Bounds without integrals for a linear rotor in an axial field

(a) A linear rotor has H = L² + V with V = −2 cos²θ + 4 cos⁴θ, in units of its rotational constant. E₀ is its lowest energy with L_z = 2. Enclose E₀ between the extremes of local energies.
(b) As in (a), with V = −10 cos²θ + 4 cos⁴θ.
(c) As in (a), with V = −16 cos²θ + 4 cos⁴θ.

Bounds are rounded outwards (lower ones down, upper ones up). Gaps and percentages come from the rounded numbers as printed.

(a) Writing ψ = f(θ) sin²θ e^(2iϕ) turns H into −∇² + V on f, where ∇²f = f″ + 5f′ cot θ, with weight sin⁵θ, and V gains the constant 6. With c = cos θ ∈ [−1, 1] and the constant 6 included, V = 4c⁴ − 2c² + 6.

The positive function φ = exp(−∫W dθ) has the local energy U = Hφ/φ = V + div W − W², where div W = W′ + 5W cot θ. Barta's inequality gives E₀ ≥ inf U. If φ has finite energy, its energy is an average of U, so E₀ ≤ sup U too.

With W = ac sin θ, U = (a² + 4)c⁴ + (−a² + 7a − 2)c² + 6 − a, and inf U is largest near a = 0.119. For W = (c/5) sin θ,
  div W = 7c²/5 − 1/5 and W² = c²/25 − c⁴/25
  U = 101c⁴/25 − 16c²/25 + 29/5
  U − 433/75 = 101c⁴/25 − 16c²/25 + 2/75 = (96/25)(c² − 1/12)² + c⁴/5 ≥ 0
so E₀ ≥ 433/75 > 5.77.

The same form can make sup U small instead. For W = −(c/3) sin θ,
  div W = 1/3 − 7c²/3 and W² = c²/9 − c⁴/9
  U = 37c⁴/9 − 40c²/9 + 19/3
  19/3 − U = 40c²/9 − 37c⁴/9 = c²(40/9 − 37c²/9) ≥ 0
so E₀ ≤ 19/3 < 6.34. Here φ is smooth and bounded.

So 5.77 ≤ E₀ ≤ 6.34, a gap of 9.3% of the height above the bottom of the well (6.15). Numerically (uncertified) E₀ ≈ 5.904. On the same scale the lower bound misses it by 2.2%, and the upper by 7.1%.

(b) With c = cos θ ∈ [−1, 1] and the constant 6 included, V = 4c⁴ − 10c² + 6.

With W = ac sin θ, U = (a² + 4)c⁴ + (−a² + 7a − 10)c² + 6 − a, and inf U is largest near a = 1.35. For W = (3c/2) sin θ,
  div W = 21c²/2 − 3/2 and W² = 9c²/4 − 9c⁴/4
  U = 25c⁴/4 − 7c²/4 + 9/2
  U − 35/8 = 25c⁴/4 − 7c²/4 + 1/8 = (49/8)(c² − 1/7)² + c⁴/8 ≥ 0
so E₀ ≥ 35/8 = 4.375.

The same form can make sup U small instead. For W = (4c/5) sin θ,
  div W = 28c²/5 − 4/5 and W² = 16c²/25 − 16c⁴/25
  U = 116c⁴/25 − 126c²/25 + 26/5
  26/5 − U = 126c²/25 − 116c⁴/25 = c²(126/25 − 116c²/25) ≥ 0
so E₀ ≤ 26/5 = 5.2. Here φ is smooth and bounded.

With W = (bc³ + ac) sin θ, U = b²c⁸ + (2ab − b²)c⁶ + (a² − 2ab + 9b + 4)c⁴ + (−a² + 7a − 3b − 10)c² + 6 − a, and inf U is largest near a = 1.37 and b = −0.601. For W = (11c/8 − 3c³/5) sin θ,
  div W = −27c⁴/5 + 457c²/40 − 11/8 and W² = −9c⁸/25 + 201c⁶/100 − 1133c⁴/320 + 121c²/64
  U = 9c⁸/25 − 201c⁶/100 + 137c⁴/64 − 149c²/320 + 37/8
  U − 919/200 = (c² − 1/8)²[(1 − c²)(39/25 − 9c²/25) + 143/14400] + (49/576)(c² − 71/280)² ≥ 0
so E₀ ≥ 919/200 = 4.595.

The same form can make sup U small instead. For W = (34c/25 − 7c³/10) sin θ,
  div W = −63c⁴/10 + 581c²/50 − 34/25 and W² = −49c⁸/100 + 1197c⁶/500 − 2346c⁴/625 + 1156c²/625
  U = 49c⁸/100 − 1197c⁶/500 + 1817c⁴/1250 − 287c²/1250 + 116/25
  1161/250 − U = c²(c² − 7/20)²(2051/1000 − 49c²/100) + (337/8000)(c² − 1/4)² + (7/5120 − 117c²/200000) ≥ 0
so E₀ ≤ 1161/250 = 4.644. Here φ is smooth and bounded.

So 4.595 ≤ E₀ ≤ 4.644, a gap of 0.46% of the height above the bottom of the well (10.6). Numerically (uncertified) E₀ ≈ 4.6266. On the same scale the lower bounds 4.375 and 4.595 miss it by 2.4% and 0.30%, and the upper bounds 5.200 and 4.644 by 5.4% and 0.16%.

(c) With c = cos θ ∈ [−1, 1] and the constant 6 included, V = 4c⁴ − 16c² + 6.

With W = ac sin θ, U = (a² + 4)c⁴ + (−a² + 7a − 16)c² + 6 − a, and inf U is largest near a = 2.32. For W = (5c/2) sin θ,
  div W = 35c²/2 − 5/2 and W² = 25c²/4 − 25c⁴/4
  U = 41c⁴/4 − 19c²/4 + 7/2
  U − 47/16 = 41c⁴/4 − 19c²/4 + 9/16 = (41/4)(c² − 19/82)² + 1/82 ≥ 0
so E₀ ≥ 47/16 > 2.93.

The same form can make sup U small instead. For W = (5c/3) sin θ,
  div W = 35c²/3 − 5/3 and W² = 25c²/9 − 25c⁴/9
  U = 61c⁴/9 − 64c²/9 + 13/3
  13/3 − U = 64c²/9 − 61c⁴/9 = c²(64/9 − 61c²/9) ≥ 0
so E₀ ≤ 13/3 < 4.34. Here φ is smooth and bounded.

With W = (bc³ + ac) sin θ, U = b²c⁸ + (2ab − b²)c⁶ + (a² − 2ab + 9b + 4)c⁴ + (−a² + 7a − 3b − 16)c² + 6 − a, and inf U is largest near a = 2.51 and b = −0.951. For W = (5c/2 − 9c³/10) sin θ,
  div W = −81c⁴/10 + 101c²/5 − 5/2 and W² = −81c⁸/100 + 531c⁶/100 − 43c⁴/4 + 25c²/4
  U = 81c⁸/100 − 531c⁶/100 + 133c⁴/20 − 41c²/20 + 7/2
  U − 33/10 = (c² − 1/5)²[(1 − c²)(522/125 − 81c²/100) + 559/1250] + (471/31250 − 4c²/3125) ≥ 0
so E₀ ≥ 33/10 = 3.3.

So 3.30 ≤ E₀ ≤ 4.34, a gap of 6.8% of the height above the bottom of the well (15.4). Numerically (uncertified) E₀ ≈ 3.430. On the same scale the lower bounds 2.93 and 3.30 miss it by 3.2% and 0.84%, and the upper by 5.9%.